Weighted cluster bounds for the extended Hubbard model on a two-dimensional net with triangles, four-rings, 8-rings and five sites per cell at n = 7/10

Spin-½ electrons move on an infinite two-dimensional lattice with sites A, B, C, D and E in each cell. Each cell's bonds, with the far end's cell offset in brackets, are of four types:
  α: A–B, C–A(1,0)
  β: B–D, B–E, C–D, C–E
  γ: C–B(1,0)
  δ: E–D(0,1)
Coordination numbers are 2 for A, 4 for B and C, and 3 for D and E.

  H = Σ_bonds [−t T_ij + V n_i n_j] + Σ_sites U d_i,

with T_ij = Σ_σ (c†_iσ c_jσ + h.c.), n_i = n_i↑ + n_i↓ and d_i = n_i↑ n_i↓. Here t = 1, V = 2 and U = 1. There are n = 7/10 electrons per site, or 7/2 per cell, and e is the ground-state energy per site. How well do clusters of 2 to 8 sites bound e from below?

Bounds are rounded outwards (lower ones down, upper ones up), and levels are rounded down unless marked “about”. Unless stated otherwise, gaps and percentages come from the printed numbers.

Single bonds. Sharing each site's terms equally among its bonds writes H as a sum of two-site operators h.
  α, 2 per cell (1 = A, 2 = B): h = −T_12 + 2 n_1 n_2 + 0.5 d_1 + 0.25 d_2. With N = 0 to 4 electrons the lowest levels are 0, −1, −0.9792, 4.375 − 0.125√65 ≥ 3.3672 and 8.75.
  β, 4 per cell (1 = B, 2 = D): h = −T_12 + 2 n_1 n_2 + 0.25 d_1 + (1/3) d_2. The levels are 0, −1, −1.0299, 103/24 − (1/24)√577 ≥ 3.2907 and 103/12.
  γ, 1 per cell (1 = C, 2 = B): h = −T_12 + 2 n_1 n_2 + 0.25(d_1 + d_2). The levels are 0, −1, 1.125 − 0.125√305 ≥ −1.0581, 3.25 and 8.5.
  δ, 1 per cell (1 = E, 2 = D): h = −T_12 + 2 n_1 n_2 + (1/3)(d_1 + d_2). The levels are 0, −1, −1, 10/3 and 26/3.
The minima add, so e ≥ [2 × (−1) + 4 × (−1.0299) − 1.0581 − 1]/5 ≥ −1.6356.

Upper bounds come from trial states. Uncorrelated sites, filled at random so as to minimize just the on-site terms, have energy 1.568. A Hartree–Fock state in a doubled cell (local spins up to 0.15, a net spin of 0.05 per site, densities that differ by up to 1.04 on equivalent sites) gives e ≤ −0.3541. Separate strips holding 15/16 of the bonds, in matrix-product states of bond dimension 50, give e ≤ −0.2942. Large domains of trial states with densities 3/5 and 4/5 give e ≤ −0.3608. A gap is the distance from a lower bound to −0.3608, relative to the energy 1.568 + 0.3608 = 1.9288 gained over the uncorrelated sites.

Anderson's clusters. Averaging a ground state over the lattice's symmetries keeps its energy and gives equivalent terms equal means. The equivalent sites are B ~ C and D ~ E. So if a cluster operator h has the same total coefficient, for each type of term, as one cell of H − μ Σ n_i, then 5e − 3.5μ = ⟨h⟩, which is at least the lowest level λ of h over all sectors of particle number and Sᶻ. Each bound has its own best μ, and a cluster's means refer to a mixture of the lowest states of h with the right density. Several clusters (I, II, …) may share h, and then their λ add. In equal sharing, each of them counts once for every symmetric copy that it has per cell. The table gives the lower bound on e when each total is shared equally, and when the shares are optimized. Sites are named by position, so B10 is site B of cell (1,0).
row | sites | shape | bonds | largest sector | equal weights | optimized | gap | seconds
(a) | C00 A10 B10; B00 E00 D01 | triangle; path | 2α 1γ; 1β 1δ | 9 | −1.4505 | −1.3500 | 51% | <0.1
(b) | C00 D00 A10 B10; B00 C00 E00 D01 | triangle, one dangling site; star | 2α 1β 1γ; 2β 1δ | 36 | −0.9904 | −0.8743 | 27% | 0.1
(c) | C00 E00 D01 A10 B10 | triangle, two dangling sites | 2α 1β 1γ 1δ | 100 | −0.9481 | −0.8558 | 26% | 0.1
(d) | C00 D00 E00 D01 A10 B10 | triangle, three dangling sites | 2α 2β 1γ 1δ | 400 | −0.7667 | −0.6101 | 13% | 0.4
(e) | B00 C00 D00 E00 D01 A10 B10 | triangle, 4-ring, one dangling site | 2α 4β 1γ 1δ | 1225 | −0.7941 | −0.5628 | 10% | 1
(f) | C01 E10 A11 B11 C11 D11 E11 D12 | triangle, 4-ring, two dangling sites | 2α 4β 1γ 2δ | 4900 | −0.7795 | −0.5443 | 9.5% | 7
With equal weights (e) and (f) each lose to some smaller cluster. Optimized, (d) with 6 sites beats every equal-weight row.

Number the sites as listed, from 1. Row (a) has bonds α 12 23, γ 13 in I and β 12, δ 23 in II. Its optimized weights, at μ = 1.15, round to
  h on I = −2(T_12 + T_23)/2 − T_13 + d_2 + 2.47(d_1 + d_3)/2 + 4(n_1 n_2 + n_2 n_3)/2 + 2 n_1 n_3 − 1.15 n_2 − 2.49(n_1 + n_3)/2.
  h on II = −4 T_12 − T_23 − 0.47 d_1 + 2.89 d_2 − 0.89 d_3 + 8 n_1 n_2 + 2 n_2 n_3 + 0.19 n_1 − 1.26 n_2 − 1.04 n_3.
With 0, 1, 2, … electrons the lowest levels are about 0.00, −3.21, −4.736, −1.24, 3.71, 11.20, 20.19 on I; 0.00, −4.76, −6.040, −6.035, −6.035, 13.62, 37.31 on II. The proved minima give e ≥ [−4.7356 − 6.0399 + 1.15 × 3.5]/5 = −1.3501. A separate certificate, not shown, has less rounded coefficients, and its own minima over all particle numbers give −1.3500.

Row (b) has bonds α 13 34, β 12, γ 14 in I and β 13 23, δ 34 in II. Its optimized weights, at μ = 2.37, round to
  h on I = −1.95 T_13 − 0.05 T_34 − 1.74 T_12 − T_14 + d_3 − 0.23 d_1 + 1.25 d_4 + 1.34 d_2 + 2.45 n_1 n_3 + 1.55 n_3 n_4 + 4.79 n_1 n_2 + 2 n_1 n_4 − 2.37 n_3 − 0.86 n_1 − 2.55 n_4 − 1.81 n_2.
  h on II = −2.26(T_13 + T_23)/2 − T_34 + 0.98(d_1 + d_2)/2 − 0.83 d_3 + 1.49 d_4 + 3.21(n_1 n_3 + n_2 n_3)/2 + 2 n_3 n_4 − 1.33(n_1 + n_2)/2 − 0.83 n_3 − 2.1 n_4.
The levels are about 0.00, −4.44, −7.432, −7.429, −7.418, −6.74, −4.80, 13.20, 31.34 on I; 0.00, −3.01, −5.240, −5.14, −5.16, −5.234, −5.229, 4.63, 13.96 on II. The proved minima give e ≥ [−7.4318 − 5.2403 + 2.37 × 3.5]/5 ≥ −0.8755. A separate certificate with less rounded coefficients gives −0.8743.

Row (c) has bonds α 14 45, β 12, γ 15, δ 23. In its certificate, at μ = 1.8, h is the sum over rows of the coefficient times the average of the operators.
operators | equal share | mean at equal shares (uncertified) | optimized coefficient, rounded
T_ij on α bonds, total −2:
  T_14 | 1/2 | 0.74 | −2.02
  T_45 | 1/2 | 1.28 | 0.02
d_i on B and C, total 2:
  d_1 | 1/2 | 0.12 | 1.53
  d_5 | 1/2 | 0.12 | 0.47
d_i on D and E, total 2:
  d_2 | 1/2 | 0.20 | 1.98
  d_3 | 1/2 | 0.16 | 0.02
n_i n_j on α bonds, total 4:
  n_1 n_4 | 1/2 | 0.25 | 3.19
  n_4 n_5 | 1/2 | 0.16 | 0.81
n_i on B and C, total −3.6:
  n_1 | 1/2 | 0.58 | −2.09
  n_5 | 1/2 | 0.65 | −1.51
n_i on D and E, total −3.6:
  n_2 | 1/2 | 0.78 | −2.87
  n_3 | 1/2 | 0.85 | −0.73
The terms that leave no choice add −4 T_12 − T_15 − T_23 + d_4 + 8 n_1 n_2 + 2 n_1 n_5 + 2 n_2 n_3 − 1.8 n_4.
The levels are about 0.00, −7.04, −10.591, −10.582, −10.576, −9.97, −8.86, −5.89, −1.92, 23.11, 51.00. The proved minimum gives e ≥ [−10.5908 + 1.8 × 3.5]/5 ≥ −0.8582. A separate certificate with less rounded coefficients gives −0.8558. Equal weights let ⟨T_45⟩ exceed ⟨T_14⟩ by 0.54, and the optimum brings both to about 0.96.

Reweighting (c) gains 0.0923, or 16% of its gap at equal weights. By the unrounded bounds of separate runs, reweighting only T_ij gives 18% of that gain, only n_i n_j gives 4%, only n_i gives 2% and only d_i gives under 1%. Reweighting all but T_ij gives 35%, all but n_i n_j gives 82%, all but n_i gives 62% and all but d_i gives 89%.

The gap 0.4950 of (c) splits among the terms of H by the difference of their uncertified means:
term | coefficient per site | mean in the bound | in the best trial state | part of the gap
T_ij on α bonds | −0.4 | 0.96299 | 1.02929 | −0.0265
T_ij on β bonds | −0.8 | 1.19098 | 0.40334 | 0.6301
T_ij on γ bonds | −0.2 | 0.62499 | 0.54916 | 0.0152
T_ij on δ bonds | −0.2 | 0.97539 | 1.12653 | −0.0302
d_i on A | 0.2 | 0.07172 | 0.38776 | 0.0632
d_i on B and C | 0.4 | 0.16944 | 0.05508 | −0.0457
d_i on D and E | 0.4 | 0.23402 | 0.24589 | 0.0047
n_i n_j on α bonds | 0.8 | 0.16263 | 0.20996 | 0.0379
n_i n_j on β bonds | 1.6 | 0.16336 | 0.12990 | −0.0535
n_i n_j on γ bonds | 0.4 | 0.26913 | 0.08301 | −0.0744
n_i n_j on δ bonds | 0.4 | 0.31868 | 0.25427 | −0.0258

Result: −0.5443 ≤ e ≤ −0.3608, a gap of 9.5%. The lower bound comes from row (f), by a separate certificate that is not shown.